First hole band in a continuum model of alternately twisted trilayer MoS₂ at 2.5°

Take a moiré period of 7.2 nm and a mass of 0.55 mₑ, rounded so that a wave p = (h, j), in reciprocal vectors 60° apart, costs 70|p|² = 70(h² + hj + j²) meV. Summing over g = (1, 0), (−1, 1), (0, −1), and with illustrative couplings, one valley's holes see −10 Σ cos(g·r + 75°) in layer 1, −20 Σ cos(g·r − 75°) in layer 2 and −10 Σ cos(g·r + 75°) in layer 3. Tunnelling out of layer 2 multiplies by −13 Σ exp(iq·r), over q = (−1/3, −1/3), (2/3, −1/3), (−1/3, 2/3). Bloch vector k has p = k + G + K in layers 1 and 3 and k + G − K in layer 2, with K = (1/3, 1/3). G is any reciprocal vector. With bands E₁(k) ≤ E₂(k) ≤ …, bound the first one's width W and the gap Δ = min E₂ − max E₁, and test whether the band is topological.

Bounds not marked as approximate are rounded outwards (lower ones down, upper ones up), scaled squared distances up and margins down. Percentages and bounds on W and Δ come from the printed numbers.

The potential is at least −42.5 and the tunnelling at most 55.2 in norm, so H ≥ 70|p|² − 97.7. Using that on the waves beyond a cutoff, in the Schur complement, gives a lower matrix to set against Ritz's. At Γ and ±K, combine each wave with its turns by 120°, which takes (1, 0) to (−1, 1), and by 240°, weighted by 1, ωᵐ and ω²ᵐ, with ω = exp(2πi/3). H conserves this rotation index m, and the waves with |p|² ≤ 1/3 give these small matrices:

k | m | layer: diagonal entry | size of coupling | lowest level ≤ | with more waves
Γ | 0 | 1: 70/3 − 10 cos 75° ≈ 20.745; 2: 70/3 − 20 cos 75° ≈ 18.157; 3: 70/3 − 10 cos 75° ≈ 20.745 | 26, 26 | −17.34 | [−22.45, −22.44]
Γ | 1 | 1: 70/3 − 10 cos 195° ≈ 32.99; 2: 70/3 − 20 cos 195° ≈ 42.65; 3: 70/3 − 10 cos 195° ≈ 32.99 | 13, 13 | 18.82 | [5.70, 5.71]
Γ | 2 | 1: 70/3 − 10 cos 315° ≈ 16.26; 2: 70/3 − 20 cos 315° ≈ 9.19; 3: 70/3 − 10 cos 315° ≈ 16.26 | 13, 13 | −5.99 | [−8.00, −7.99]
K | 0 | 1: 70/3 − 10 cos 75° ≈ 20.75; 2: 0; 3: 70/3 − 10 cos 75° ≈ 20.75 | 13√3, 13√3 | −23.11 | [−30.35, −30.34]
K | 1 | 1: 70/3 − 10 cos 315° ≈ 16.262; 3: 70/3 − 10 cos 315° ≈ 16.262 | 0 | 16.27 | [5.63, 5.64]
K | 2 | 1: 70/3 − 10 cos 195° ≈ 32.993; 3: 70/3 − 10 cos 195° ≈ 32.993 | 0 | 33.00 | [13.27, 13.28]
−K | 0 | 1: 0; 2: 70/3 − 20 cos 75° ≈ 18.16; 3: 0 | 13√3, 13√3 | −24.03 | [−29.23, −29.22]
−K | 1 | 2: 70/3 − 20 cos 315° ≈ 9.191 | – | 9.20 | [−2.31, −2.30]
−K | 2 | 2: 70/3 − 20 cos 195° ≈ 42.652 | – | 42.66 | [16.63, 16.64]

In the whole zone |k| ≤ 1/√3, and one lower matrix serves for all levels below 7 if the omitted waves lie higher:

waves | omitted waves at least | upper − lower for E₁ and E₂ at the corners
36 | 70(√(13/3) − 1/√3)² − 97.7 ≈ 61 | up to about 1.6
63 | 70(√(19/3) − 1/√3)² − 97.7 ≈ 166 | up to about 0.023
108 | 70(√(31/3) − 1/√3)² − 97.7 ≈ 389 | up to about 5.4×10⁻⁵

The rotations and a mirror with complex conjugation leave 1/6 of the zone, a triangle with corners Γ = (0, 0), K′ = (2/3, −1/3) and K = (1/3, 1/3) (K′ is equivalent to −K). Cut it into cells, and let μ ≤ E₁ be the lower matrix's least eigenvalue. For any point c, μ − 70|k − c|² is concave in k, so its least value at the corners bounds the whole cell. With rounded entries, four triangles give E₁ ≥ −33.30:

corners | μ there | c | 70 × squared distance to c | least difference
Γ, (1/3, −1/6), (1/6, 1/6) | −22.45, −26.98, −27.52 | (0.24, 0.02) | 4.40, 1.83, 1.13 | −28.81
(1/6, 1/6), (1/3, −1/6), K | −27.52, −26.98, −30.35 | (0.33, 0.13) | 1.55, 6.10, 2.95 | −33.30
(1/3, −1/6), (1/2, 0), K | −26.98, −29.13, −30.35 | (0.33, 0.13) | 6.10, 1.66, 2.95 | −33.30
(1/3, −1/6), K′, (1/2, 0) | −26.98, −29.23, −29.13 | (0.56, −0.17) | 3.55, 1.45, 1.57 | −30.70

From above, freeze each cell's lowest state at its centre. Its energy is convex in k, so the corners prove E₁ ≤ −20.24:

corners | frozen state's energy there
Γ, (1/6, −1/12), (1/6, 1/6) | −20.24, −22.85, −24.93
(1/6, −1/12), (1/3, −1/6), (1/6, 1/6) | −23.28, −25.38, −24.31
(1/6, 1/6), (1/3, −1/6), K | −26.97, −21.07, −27.49
(1/3, −1/6), K′, K | −24.79, −24.46, −21.28

E₂ is bounded from below like E₁, after adding to the lower matrix a large multiple of the projector on the centre's lowest state, which has rank one. Conversely, E₁ ≤ −30.34704 at K, E₁ ≥ −22.44060 at Γ and E₂ ≤ −7.99615 at Γ, so Δ ≤ 14.44445 and W ≥ 7.90644. The slack is the distance to that, as a share of it. Now bisect the worst cell repeatedly, each half keeping its parent's bound if that is better. Here the corner values and distances aren't rounded.

triangles, at most | min E₁ ≥ | max E₁ ≤ | min E₂ ≥ | W ≤ | slack | time
4 | −33.20 | −20.24 | −9.34 | 12.96 | 64% | 0.3 s
16 | −30.383 | −22.401 | −7.998 | 7.982 | 0.96% | 1.2 s
64 | −30.34706 | −22.44059 | −7.99797 | 7.90647 | 0.00038% | 3.1 s

So 7.90644 ≤ W ≤ 7.90647 and 14.44262 ≤ Δ ≤ 14.44445 meV. The band is isolated, with Δ/W ≥ 1.8, and has m = 0, 0 and 0 at Γ, K and −K. Up to sign, their sum is the Chern number modulo 3, so that is a multiple of 3, perhaps zero.

As the phase varies from its 75°, these are the lowest state's m and the least margin by which it lies below the next:

phase | Γ | K | −K
10° | 0, by 40 | 0, by 51 | 0, by 40
40° | 0, by 31 | 0, by 46 | 0, by 36
70° | 0, by 17 | 0, by 37 | 0, by 28
100° | 0, by 1.9 | 0, by 30 | 0, by 16
130° | 2, by 7.1 | 0, by 27 | 0, by 11
160° | 2, by 7.5 | 0, by 26 | 0, by 15

So bands 1 and 2 touch at Γ between 100 and 130°.